Ising model on the breathing pyrochlore lattice, with J₁, J₂, J₃, J₄, J₄′ and J₅

The infinite breathing pyrochlore lattice has sites (0,0,0), (2,2,0), (2,0,2), (0,2,2), repeated with periods (5,5,0), (5,0,5) and (0,5,5), with metric R² = x² + y² + z². Each site has a spin σ = ±1, and H = Σ J σᵢσⱼ, counting each pair once, with couplings labelled by symmetry class.

class | R² | example | pairs per site
1 | 8 | (0,0,0) to (2,2,0) | 3/2
2 | 18 | (−3,−3,0) to (0,0,0) | 3/2
3 | 38 | (0,0,0) to (5,−3,2) | 6
4 | 50 | (0,0,0) to (−5,5,0) | 3
4′ | 50 | (0,0,0) to (5,5,0) | 3
5 | 58 | (7,−3,0) to (0,0,0) | 3

Bound the ground-state energy per site, E₀, for (J₁, J₂, J₃, J₄, J₄′, J₅) = (6, 3, −1, 1, 1, −1), (5, −1, 1, −2, 1, 1), (−12, −12, −7, 10, −5, 11), (10, −6, 1, −2, 3, 1) and (3, 1, 1, −1, 1, −1).

With spatial averages C = ⟨σᵢσⱼ⟩, the energy per site is E = (3/2)J₁C₁ + (3/2)J₂C₂ + 6J₃C₃ + 3J₄C₄ + 3J₄′C₄′ + 3J₅C₅. An inequality that holds in every state of a small cluster can be averaged over all the cluster's symmetry images. That makes it a linear constraint on these moments in any configuration, periodic or not. Below, a, b, c, … are the values on a cluster's sites, in order, and brackets give the classes of their pairs. Each step adds a constraint that the last optimum violates, and minimizes E again. The steps were picked from a wider search, with the final certificate known.

For (6, 3, −1, 1, 1, −1), E = 9C₁ + (9/2)C₂ − 6C₃ + 3C₄ + 3C₄′ − 3C₅. Term by term, E ≥ −57/2 at the moments (C₁, C₂, C₃, C₄, C₄′, C₅) = (−1, −1, 1, −1, −1, 1).
On the triangle a (7,0,−3), b (5,−5,0), c (0,0,0) [ab in class 3; bc in 4; ac in 5], ⟨(b+c−a)²⟩ = 3 − 2C₃ + 2C₄ − 2C₅ ≥ 1, as the sum is odd, so L₁ = 1 − C₃ + C₄ − C₅ ≥ 0. It was −2 at the last optimum; now linear programming gives E ≥ −45/2 at (−1, −1, 1, −1, −1, −1).
On the straight row a (−3,−3,0), b (0,0,0), c (2,2,0) [bc in 1; ab in 2; ac in 4′], (a+b+c)² ≥ 1 gives L₂ = 1 + C₁ + C₂ + C₄′ ≥ 0. It was −2; now E ≥ −33/2 at (−1, −1, 1, −1, 1, −1).
On (0,0,0), (2,2,0), (2,0,2) [all pairs in class 1], (a+b+c)² ≥ 1 gives L₃ = 1 + 3C₁ ≥ 0. It was −2; now E ≥ −25/2 at (−1/3, −1, 1, −1, 1/3, −1).
On (−5,2,−3), (−3,−3,0), (0,0,0) [bc in 2; ab, ac in 3], (b+c−a)² ≥ 1 gives L₄ = 1 + C₂ − 2C₃ ≥ 0. It was −2; now E ≥ −19/2 at (−1/3, −1, 0, −1, 1/3, 0).
The certificate is E + 19/2 = 3L₁ + 3L₂ + 2L₃ + (3/2)L₄, in which no term is negative. From above, a search of periodic cells suggests σ = −1 only where 2x + z ≡ 0, 1, 2, 7, 9, 14, 15, 16 mod 20 (16-site cell). Per cell 16 of 24, 16 of 24, 32 of 96, 32 of 48, 32 of 48 and 16 of 48 pairs are antiparallel, and the moments are (−1/3, −1/3, 1/3, −1/3, −1/3, 1/3), so E₀ = −19/2.
Relative to the ordering energy (a uniformly random configuration’s energy minus this one’s), 19/2, the gap went 200%, 137%, 74%, 32%, 0, and dropping one constraint reopens it to 53% (L₁), 42% (L₂), 42% (L₃) or 32% (L₄). The simpler choice of σ = −1 only where 2x + y ≡ 0, 1, 2, 9 mod 10 (8-site cell) has moments (−1/3, −1/3, 1/3, −1/3, −1/3, −1/3), so the certificate's nonzero term is L₁ = 2/3, and it lies 3·(2/3) = 2 above the lower bound.

For (5, −1, 1, −2, 1, 1), E = (15/2)C₁ − (3/2)C₂ + 6C₃ − 6C₄ + 3C₄′ + 3C₅. With L₁ to L₄, E ≥ −22 at (−1/3, 1, −1, 1, −1, −1).
On (7,0,−3), (0,0,0), (5,5,0) [ac in 3; bc in 4′; ab in 5], (a+b+c)² ≥ 1 gives L₅ = 1 + C₃ + C₄′ + C₅ ≥ 0. It was −2; now E ≥ −16 at (−1/3, 1, −1, 1, −1, 1).
On (−3,0,−3), (0,0,0), (−5,5,0) [ab in 2; ac in 3; bc in 4], (a−b+c)² ≥ 1 gives L₆ = 1 − C₂ + C₃ − C₄ ≥ 0. It was −2; now E ≥ −13 at (−1/3, −1, −1, 1, 1/3, −1/3).
On (−5,2,−3), (0,0,0), (−3,5,2) [all pairs in class 3], (a+b+c)² ≥ 1 gives L₇ = 1 + 3C₃ ≥ 0. It was −2; now E ≥ −12 at (−1/3, −1/3, −1/3, 1, −1/3, −1/3).
On a (−3,−3,0), b (0,0,0), c (2,2,0), d (2,0,2), e (0,2,2) [bc, bd, be, cd, ce, de in 1; ab in 2; ad, ae in 3; ac in 4′], ⟨(a+b+c+d+e)²⟩ = 5 + 12C₁ + 2C₂ + 4C₃ + 2C₄′ ≥ 1, so L₈ = 2 + 6C₁ + C₂ + 2C₃ + C₄′ ≥ 0. It was −4/3; now E ≥ −23/2 at (−1/3, 0, 0, 1, 0, −1).
On the sites of L₁, (a−b+c)² ≥ 1 gives L₉ = 1 − C₃ − C₄ + C₅ ≥ 0. It was −1; now E ≥ −31/3 at (−1/9, −1/3, −1/3, 1, −1/3, −1/3).
On a (5,2,−3), b (0,0,0), c (5,5,0), d (2,0,2), e (0,2,2) [bd, be, de in 1; ac in 2; ab, ad, cd, ce in 3; ae, bc in 4′], ⟨(a+b+c+d+e)²⟩ = 5 + 6C₁ + 2C₂ + 8C₃ + 4C₄′ ≥ 1, so L₁₀ = 2 + 3C₁ + C₂ + 4C₃ + 2C₄′ ≥ 0. It was −2/3; now E ≥ −88/9 at (−7/27, 1/3, 1/9, 7/9, −1, −1/9).
On (5,−5,0), (0,0,0), (2,0,2) [bc in 1; ac in 3; ab in 4], (b+c−a)² ≥ 1 gives L₁₁ = 1 + C₁ − C₃ − C₄ ≥ 0. It was −4/27; now E ≥ −39/4 at (−1/4, 1/4, 0, 3/4, −3/4, −1/4).
The certificate is E + 39/4 = (3/8)L₅ + (51/16)L₆ + (3/4)L₈ + (21/8)L₉ + (15/16)L₁₀ + (3/16)L₁₁. Take σ = −1 only at (0,−3,−3), (−3,0,−3), (2,5,−3), (−3,−3,0), (0,0,0), (−8,2,0), (−5,5,0), (−8,0,2), (0,2,2), (−3,5,2), (5,7,2), (0,−5,5), (2,−3,5), (−5,0,5), (−3,2,5), (5,2,7), with periods (10,10,0), (10,0,10), (0,10,10) (32-site cell). Per cell 30 of 48, 18 of 48, 96 of 192, 12 of 96, 84 of 96 and 60 of 96 pairs are antiparallel, which matches the optimum, so E₀ = −39/4.
Relative to the ordering energy, 39/4, the gap went 126%, 64%, 33%, 23%, 18%, 6.0%, 0.28%, 0, and dropping one constraint reopens it to 2.6% (L₅), 44% (L₆), 2.6% (L₈), 15% (L₉), 6.0% (L₁₀) or 0.28% (L₁₁). As C₃ = −(1/2)L₅ + (1/4)L₆ + (1/2)L₉ + (1/4)L₁₀ − (3/4)L₁₁, any configuration within ε of E₀ has −4ε ≤ C₃ ≤ (4/15)ε.

For (−12, −12, −7, 10, −5, 11), E = −18C₁ − 18C₂ − 42C₃ + 30C₄ − 15C₄′ + 33C₅. With L₁ to L₁₁, E ≥ −156 at (1, 1, 1, −1, 1, −1).
On (7,−3,0), (0,0,0), (2,0,2) [bc in 1; ac in 3; ab in 5], (a+b−c)² ≥ 1 gives L₁₂ = 1 − C₁ − C₃ + C₅ ≥ 0. It was −2; now E ≥ −107 at (−1/3, 1, 2/3, −1, 1, −2/3).
On the sites of L₆, (b+c−a)² ≥ 1 gives L₁₃ = 1 − C₂ − C₃ + C₄ ≥ 0. It was −5/3; now E ≥ −80 at (−1/3, −1/3, 1/3, −1, 1, −1).
On the sites of L₅, (a+b−c)² ≥ 1 gives L₁₄ = 1 − C₃ − C₄′ + C₅ ≥ 0. It was −4/3; now E ≥ −66 at (1, 1/3, −1/3, −1, 1, −1/3).
On (0,0,0), (−5,5,0), (−5,0,5) [all pairs in class 4], (a+b+c)² ≥ 1 gives L₁₅ = 1 + 3C₄ ≥ 0. It was −2; now E ≥ −58 at (1, 1, −1/3, −1/3, 1, −1/3).
On (5,2,−3), (0,0,0), (5,5,0) [ac in 2; ab in 3; bc in 4′], (a+b−c)² ≥ 1 gives L₁₆ = 1 − C₂ + C₃ − C₄′ ≥ 0. It was −4/3; now E ≥ −56 at (1/9, 7/9, −1/9, −1/3, 1/9, −1).
On the sites of L₁, (a+b+c)² ≥ 1 gives L₁₇ = 1 + C₃ + C₄ + C₅ ≥ 0. It was −4/9; now E ≥ −55 at (1/3, 2/3, 0, −1/3, 1/3, −2/3).
On a (5,0,−5), b (0,5,−5), c (0,0,0), d (2,2,0), e (5,5,0) [cd in 1; de in 2; ad, bd in 3; ab, ac, bc in 4; ae, be, ce in 4′], ⟨(a+b+c+d−e)²⟩ = 5 + 2C₁ − 2C₂ + 4C₃ + 6C₄ − 6C₄′ ≥ 1, so L₁₈ = 2 + C₁ − C₂ + 2C₃ + 3C₄ − 3C₄′ ≥ 0. It was −1/3; now E ≥ −382/7 at (5/21, 13/21, 1/21, −1/3, 5/21, −5/7).
On a (5,−5,0), b (7,−3,0), c (0,0,0), d (2,2,0), e (5,0,5) [ab, cd in 1; be, de in 3; ac, bd in 4; ae, ce in 4′; ad, bc in 5], ⟨(a+b+c+d−e)²⟩ = 5 + 4C₁ − 4C₃ + 4C₄ − 4C₄′ + 4C₅ ≥ 1, so L₁₉ = 1 + C₁ − C₃ + C₄ − C₄′ + C₅ ≥ 0. It was −2/21; now E ≥ −54 at (1/3, 5/9, 1/9, −1/3, 1/3, −5/9).
The certificate is E + 54 = 27L₁₂ + 15L₁₃ + 3L₁₈ + 6L₁₉. Take σ = −1 only at (5,2,−3), (2,5,−3), (0,0,0), (2,2,0), (5,5,0), (−3,7,0), (5,−3,2), (2,0,2), (0,2,2), (−3,5,2), (2,−3,5), (5,0,5), (−3,2,5), (0,5,5), (0,−3,7), (−3,0,7), with periods (10,10,0), (10,0,10), (0,10,10) (32-site cell). Per cell 18 of 48, 6 of 48, 96 of 192, 60 of 96, 36 of 96 and 84 of 96 pairs are antiparallel, and the moments are (1/4, 3/4, 0, −1/4, 1/4, −3/4), so E₀ = −54.
Relative to the ordering energy, 54, the gap went 189%, 98%, 48%, 22%, 7.4%, 3.7%, 1.9%, 1.1%, 0, and dropping one constraint reopens it to 41% (L₁₂), 24% (L₁₃), 1.9% (L₁₈) or 1.1% (L₁₉). The simpler choice of σ = −1 only at (0,−3,−3), (2,5,−3), (−3,−3,0), (0,0,0), (2,2,0), (5,5,0), (2,0,2), with periods (5,0,5), (5,10,−5), (−5,10,5) (16-site cell) has moments (1/4, 3/4, 0, −1/6, 1/4, −3/4), so the certificate's nonzero terms are L₁₃ = 1/12, L₁₈ = 1/4 and L₁₉ = 1/12, and it lies 15·(1/12) + 3·(1/4) + 6·(1/12) = 5/2 above the lower bound.

For (10, −6, 1, −2, 3, 1), E = 15C₁ − 9C₂ + 6C₃ − 6C₄ + 9C₄′ + 3C₅. With L₁ to L₁₉, E ≥ −24 at (−1/3, 1, 1/3, 1/3, −1, −1/3).
On the sites of L₁₆, (b+c−a)² ≥ 1 gives L₂₀ = 1 − C₂ − C₃ + C₄′ ≥ 0. It was −4/3; now E ≥ −37/2 at (−1/3, 1/2, 0, 1/2, −1/2, −1/2).
The certificate is E + 37/2 = 2L₃ + (21/8)L₅ + (45/8)L₆ + (3/2)L₈ + (3/8)L₉ + (39/8)L₂₀. Take σ = −1 only at (0,−3,−3), (−3,0,−3), (−3,−3,0), (0,0,0), (−8,2,0), (−5,5,0), (−8,0,2), (0,2,2), (−3,5,2), (5,7,2), (2,−3,5), (−5,0,5), (−3,2,5), (0,5,5), (0,−3,7), (5,2,7), with periods (10,10,0), (10,0,10), (0,10,10) (32-site cell). Per cell 32 of 48, 12 of 48, 96 of 192, 24 of 96, 72 of 96 and 72 of 96 pairs are antiparallel, which matches the optimum, so E₀ = −37/2.
Relative to the ordering energy, 37/2, the gap went 30%, 0, and dropping one constraint reopens it to 3.8% (L₃), 8.7% (L₅), 41% (L₆), 2.7% (L₈), 0.39% (L₉) or 30% (L₂₀). For general couplings the multipliers are (J₁ − 3J₂ + 6J₄ − 6J₄′ + 6J₅)/2 on L₃, (24J₃ + 30J₄ + 42J₅ − 9J₂ − 6J₄′)/16 on L₅, (24J₃ − 9J₂ − 18J₄ − 6J₄′ − 6J₅)/16 on L₆, (3J₂ − 6J₄ + 6J₄′ − 6J₅)/4 on L₈, (9J₂ − 24J₃ − 30J₄ + 6J₄′ + 6J₅)/16 on L₉ and (30J₄′ − 3J₂ − 24J₃ − 6J₄ − 18J₅)/16 on L₂₀. Varying J₃ alone, the proof holds for −3/4 ≤ J₃ ≤ 5/4.

For (3, 1, 1, −1, 1, −1), E = (9/2)C₁ + (3/2)C₂ + 6C₃ − 3C₄ + 3C₄′ − 3C₅. With L₁ to L₂₀, E ≥ −9 at (−1/5, −1/5, −1/5, 1, −1/5, 1).
On the sites of L₁, (a+b−c)² ≥ 1 gives L₂₁ = 1 + C₃ − C₄ − C₅ ≥ 0. It was −6/5; now E ≥ −81/13 at (−3/13, 1/13, 1/13, 9/13, −11/13, 5/13).
On (7,−3,0), (0,0,0), (2,2,0) [bc in 1; ac in 4; ab in 5], (b+c−a)² ≥ 1 gives L₂₂ = 1 + C₁ − C₄ − C₅ ≥ 0. It was −4/13; now E ≥ −6 at (0, 0, 0, 1, −1, 0).
The certificate is E + 6 = (3/4)L₂ + L₁₀ + (1/4)L₂₀ + (9/4)L₂₁ + (3/4)L₂₂. Take σ = −1 only at (0,0,0), (2,2,0), (−5,5,0), (−3,7,0), (2,0,2), (0,2,2), (7,5,2), (5,7,2), (0,−5,5), (−5,0,5), (7,2,5), (2,7,5), (0,−3,7), (−3,0,7), (5,2,7), (2,5,7), with periods (10,10,0), (10,0,10), (0,10,10) (32-site cell). Per cell 24 of 48, 24 of 48, 96 of 192, 0 of 96, 96 of 96 and 48 of 96 pairs are antiparallel, which matches the optimum, so E₀ = −6.
Relative to the ordering energy, 6, the gap went 50%, 3.8%, 0, and dropping one constraint reopens it to 5.6% (L₂), 20% (L₁₀), 33% (L₂₁) or 3.8% (L₂₂). Dropping just L₂₀ costs nothing. For general couplings the multipliers are (9J₂ + 12J₄′ − 3J₁ − 12J₃ − 6J₅)/8 on L₂, (J₁ − J₂ + 4J₃ + 2J₅)/4 on L₁₀, 3J₅ − 3J₄ on L₁₁, (12J₄′ − J₁ − 5J₂ − 4J₃ − 2J₅)/8 on L₂₀, (3J₂ + 12J₃ + 12J₄′ + 6J₅ − 9J₁ − 24J₄)/8 on L₂₁ and (9J₁ − 3J₂ − 12J₃ + 24J₄ − 12J₄′ − 30J₅)/8 on L₂₂. Varying J₃ alone, the proof holds for 0 ≤ J₃ ≤ 3/2. Above 3/2 the structure is beaten by σ = −1 only where y ≡ 0, 7 mod 10 (8-site cell), with moments (−1/3, 1, −1/3, −1/3, −1/3, 1).

The searches whose results were kept took 0.09 s, with candidate clusters and inequalities already listed.